The curvature of the energy in N for hard-core bosons on a graph of five sites and five bonds

The bonds ⟨ij⟩ are 1–2, 2–3, 2–4, 3–4, 4–5. N bosons, at most one to a site, have H = Σ [V nᵢnⱼ − t(bᵢ†bⱼ + bⱼ†bᵢ)]. With E(N) the lowest eigenvalue, is G = E(N + 1) + E(N − 1) − 2E(N) positive?
  (a) N = 2; t = 1; V = −1
  (b) N = 2; t = 2; V = −2 on 2–4, 3 on 1–2, 4–5 and 6 elsewhere

Bounds are rounded outwards (lower ones down, upper ones up). Percentages come from the rounded numbers as printed.

(a) Take N = 1. No off-diagonal element is positive, so by Perron–Frobenius some ground state is nonnegative and has every symmetry. Up to the site permutation (1 5)(2 4), the amplitudes (with their weights) are ψ₁ on 10000 (2), ψ₂ on 01000 (2), ψ₃ on 00100 (1). The weight w counts the configurations that share an amplitude. H is symmetric for the squared norm Σ wψ², and ⟨H⟩ = Σ wψ(Hψ)/Σ wψ². On the amplitudes, H acts as
  (Hψ)₁ = −ψ₂
  (Hψ)₂ = −ψ₁ − ψ₂ − ψ₃
  (Hψ)₃ = −2ψ₂
For any positive ψ, the lowest level is a weighted average of the entry-by-entry ratios Hψ/ψ, as the overlap of ψ with that nonnegative ground state shows. So the least ratio is a lower bound (Barta), while ⟨H⟩ is an upper bound. ψ = (10, 23, 20) gives Hψ = (−23, −53, −46), with ratios of about −2.3, −2.30, −2.3. The least gives E(1) ≥ −53/23 ≥ −2.3044, and ⟨H⟩ = (−460 − 2438 − 920)/(200 + 1058 + 400) = −1909/829 ≤ −2.3027.

Take N = 2. The amplitudes (with their weights) are ψ₁ on 11000 (2), ψ₂ on 10100 (2), ψ₃ on 10010 (2), ψ₄ on 10001 (1), ψ₅ on 01100 (2), ψ₆ on 01010 (1). Now
  (Hψ)₁ = −ψ₁ − ψ₂ − ψ₃
  (Hψ)₂ = −ψ₁ − ψ₃ − ψ₅
  (Hψ)₃ = −ψ₁ − ψ₂ − ψ₄ − ψ₆
  (Hψ)₄ = −2ψ₃
  (Hψ)₅ = −ψ₂ − 2ψ₅ − ψ₆
  (Hψ)₆ = −2ψ₃ − 2ψ₅ − ψ₆
ψ = (15, 19, 23, 13, 33, 40) gives Hψ = (−57, −71, −87, −46, −125, −152), with ratios of about −3.8, −3.74, −3.78, −3.54, −3.79, −3.8. The least gives E(2) ≥ −19/5 = −3.8, and ⟨H⟩ = (−1710 − 2698 − 4002 − 598 − 8250 − 6080)/(450 + 722 + 1058 + 169 + 2178 + 1600) ≤ −3.7782.

Take N = 3. The amplitudes (with their weights) are ψ₁ on 11100 (2), ψ₂ on 11010 (2), ψ₃ on 11001 (2), ψ₄ on 10110 (2), ψ₅ on 10101 (1), ψ₆ on 01110 (1). Now
  (Hψ)₁ = −2ψ₁ − ψ₂ − ψ₄
  (Hψ)₂ = −ψ₁ − 2ψ₂ − ψ₃ − ψ₄
  (Hψ)₃ = −ψ₂ − 2ψ₃ − ψ₅
  (Hψ)₄ = −ψ₁ − ψ₂ − ψ₄ − ψ₅ − ψ₆
  (Hψ)₅ = −2ψ₃ − 2ψ₄
  (Hψ)₆ = −2ψ₄ − 3ψ₆
ψ = (21, 26, 18, 29, 21, 36) gives Hψ = (−97, −120, −83, −133, −94, −166), with ratios of about −4.62, −4.62, −4.61, −4.59, −4.48, −4.61. The least gives E(3) ≥ −97/21 ≥ −4.6191, and ⟨H⟩ = (−4074 − 6240 − 2988 − 7714 − 1974 − 5976)/(882 + 1352 + 648 + 1682 + 441 + 1296) ≤ −4.5970.

Hence G ≥ −4.6191 − 2.3044 − 2·(−3.7782) = 0.6329 and G ≤ −4.597 − 2.3027 − 2·(−3.8) = 0.7003, a range of 10% of the uncertified numerical value 0.657. So G > 0, and at any chemical potential μ strictly between −1.4738 and −0.8409, E − μN is lower at N = 2 than at 1 or 3.

(b) Take N = 1. Up to the site permutation (1 5)(2 4), the amplitudes (with their weights) are ψ₁ on 10000 (2), ψ₂ on 01000 (2), ψ₃ on 00100 (1). Now
  (Hψ)₁ = −2ψ₂
  (Hψ)₂ = −2ψ₁ − 2ψ₂ − 2ψ₃
  (Hψ)₃ = −4ψ₂
ψ = (10, 23, 20) gives Hψ = (−46, −106, −92), with ratios of about −4.6, −4.61, −4.6. The least gives E(1) ≥ −106/23 ≥ −4.6087, and ⟨H⟩ = (−920 − 4876 − 1840)/(200 + 1058 + 400) = −3818/829 ≤ −4.6055.

Take N = 2. The amplitudes (with their weights) are ψ₁ on 11000 (2), ψ₂ on 10100 (2), ψ₃ on 10010 (2), ψ₄ on 10001 (1), ψ₅ on 01100 (2), ψ₆ on 01010 (1). Now
  (Hψ)₁ = 3ψ₁ − 2ψ₂ − 2ψ₃
  (Hψ)₂ = −2ψ₁ − 2ψ₃ − 2ψ₅
  (Hψ)₃ = −2ψ₁ − 2ψ₂ − 2ψ₄ − 2ψ₆
  (Hψ)₄ = −4ψ₃
  (Hψ)₅ = −2ψ₂ + 4ψ₅ − 2ψ₆
  (Hψ)₆ = −4ψ₃ − 4ψ₅ − 2ψ₆
ψ = (10, 16, 27, 18, 11, 38) gives Hψ = (−56, −96, −164, −108, −64, −228), with ratios of about −5.6, −6, −6.07, −6, −5.82, −6. The least gives E(2) ≥ −164/27 ≥ −6.0741, and ⟨H⟩ = (−1120 − 3072 − 8856 − 1944 − 1408 − 8664)/(200 + 512 + 1458 + 324 + 242 + 1444) = −6266/1045 ≤ −5.9961.

Take N = 3. The amplitudes (with their weights) are ψ₁ on 11100 (2), ψ₂ on 11010 (2), ψ₃ on 11001 (2), ψ₄ on 10110 (2), ψ₅ on 10101 (1), ψ₆ on 01110 (1). Now
  (Hψ)₁ = 9ψ₁ − 2ψ₂ − 2ψ₄
  (Hψ)₂ = −2ψ₁ + ψ₂ − 2ψ₃ − 2ψ₄
  (Hψ)₃ = −2ψ₂ + ψ₃ − 2ψ₅
  (Hψ)₄ = −2ψ₁ − 2ψ₂ + 6ψ₄ − 2ψ₅ − 2ψ₆
  (Hψ)₅ = −4ψ₃ − 4ψ₄
  (Hψ)₆ = −4ψ₄ + 10ψ₆
ψ = (5, 18, 24, 14, 40, 5) gives Hψ = (−19, −68, −92, −52, −152, −6), with ratios of about −3.8, −3.78, −3.83, −3.71, −3.8, −1.2. The least gives E(3) ≥ −23/6 ≥ −3.8334, and ⟨H⟩ = (−190 − 2448 − 4416 − 1456 − 6080 − 30)/(50 + 648 + 1152 + 392 + 1600 + 25) ≤ −3.7807.

Hence G ≥ −3.8334 − 4.6087 − 2·(−5.9961) = 3.5501 and G ≤ −3.7807 − 4.6055 − 2·(−6.0741) = 3.762, a range of 5.9% of the numerical value 3.605. So G > 0, and at any chemical potential μ strictly between −1.3874 and 2.1627, E − μN is lower at N = 2 than at 1 or 3.